A ring of 23 squares around 1/2 of a flux quantum

· A B C · ·
D E F G H ·
I J ○ K L ·
M N O P Q ·
R S T U V W

A flux f = 1/2 threads the hole ○, and the lettered unit squares are field-free, with Neumann walls. Bound the lowest eigenvalue λ₁ of the continuum magnetic Laplacian.

Bounds, including those on the difference between two levels, are rounded outwards (lower ones down, upper ones up). Gaps and that difference come from the printed bounds.

For an upper bound, let ψ have constant modulus, and let its phase change only across the strips from the hole to the outside: BF, IJ, KL and OT of length 2. They add like resistors, to Σ1/length = 2, so λ₁ ≤ π²/(23×2) ≤ 0.215.

From below, split ψ into its means on the squares and a remainder, which costs at least π². That gives 1/λ₁ ≤ 1/a + 1/π², where a is the lowest level of the squares' graph Laplacian, with the phase π on NO and ST. Less 0.0706, that matrix has these Gaussian pivots:

square | neighbours | diagonal | pivot
A | B E | 1.9294 | 1.929
B | A C F | 2.9294 | 2.411
C | B G | 1.9294 | 1.515
D | E I | 1.9294 | 1.929
E | A D F J | 3.9294 | 2.751
F | B E G | 2.9294 | 1.811
G | C F H K | 3.9294 | 2.271
H | G L | 1.9294 | 1.489
I | D J M | 2.9294 | 2.258
J | E I N | 2.9294 | 1.615
K | G L P | 2.9294 | 2.300
L | H K Q | 2.9294 | 1.478
M | I N R | 2.9294 | 2.253
N | J M O S | 3.9294 | 2.412
O | N P T | 2.9294 | 2.515
P | K O Q U | 3.9294 | 2.915
Q | L P V | 2.9294 | 1.567
R | M S | 1.9294 | 1.291
S | N R T | 2.9294 | 1.126
T | O S U | 2.9294 | 1.076
U | P T V | 2.9294 | 1.311
V | Q U W | 2.9294 | 1.077
W | V | 0.9294 | 0.00088

All 23 are positive, so a > 0.0706 and λ₁ ≥ 0.0700. On Crouzeix–Raviart triangles of diameter h:

h | edges | Liu's bound | linear Ritz | gap/Ritz | time
1 | 151 | 0.0753 | 0.0938 | 20% | 20 ms
1/2 | 578 | 0.0804 | 0.0877 | 8.3% | 40 ms
1/4 | 2260 | 0.0825 | 0.0854 | 3.4% | 90 ms
1/8 | 8936 | 0.0833 | 0.0845 | 1.4% | 0.4 s

Given Liu's bound on a higher level, Lehmann–Goerisch with quartic elements encloses two.

f | graph bound | given | λ₁ | λ₂ | strips' bound
1/10 | 0.00336 | λ₃ ≥ 0.383 | 0.004008 to 0.004010 | 0.2704 to 0.2705 | π²/1150 ≤ 0.00859
1/5 | 0.0133 | λ₃ ≥ 0.42 | 0.01591 to 0.01592 | 0.2256 to 0.2258 | 2π²/575 ≤ 0.0344
3/10 | 0.0297 | λ₃ ≥ 0.452 | 0.03530 to 0.03531 | 0.1801 to 0.1802 | 9π²/1150 ≤ 0.0773
2/5 | 0.0514 | λ₃ ≥ 0.473 | 0.06116 to 0.06117 | 0.1379 to 0.1380 | 8π²/575 ≤ 0.138
9/20 | 0.0630 | λ₃ ≥ 0.478 | 0.07523 to 0.07524 | 0.1197 to 0.1198 | 81π²/4600 ≤ 0.174
1/2 | 0.0700 | λ₃ ≥ 0.48 | 0.08392 to 0.08393 | 0.1096 to 0.1097 | π²/46 ≤ 0.215

At f = 1/2 they avoid crossing by 0.0256 to 0.0258, and the lower quartic state has these probabilities, in percent and uncertified:

   · <0.1  0.2  0.9    ·    ·
 1.3  0.5  0.3  1.9  3.4    ·
 2.7  2.3    ○  4.3  5.1    ·
 4.6  5.0  6.2  6.8  7.4    ·
 5.9  6.4  7.3  8.1  9.1 10.3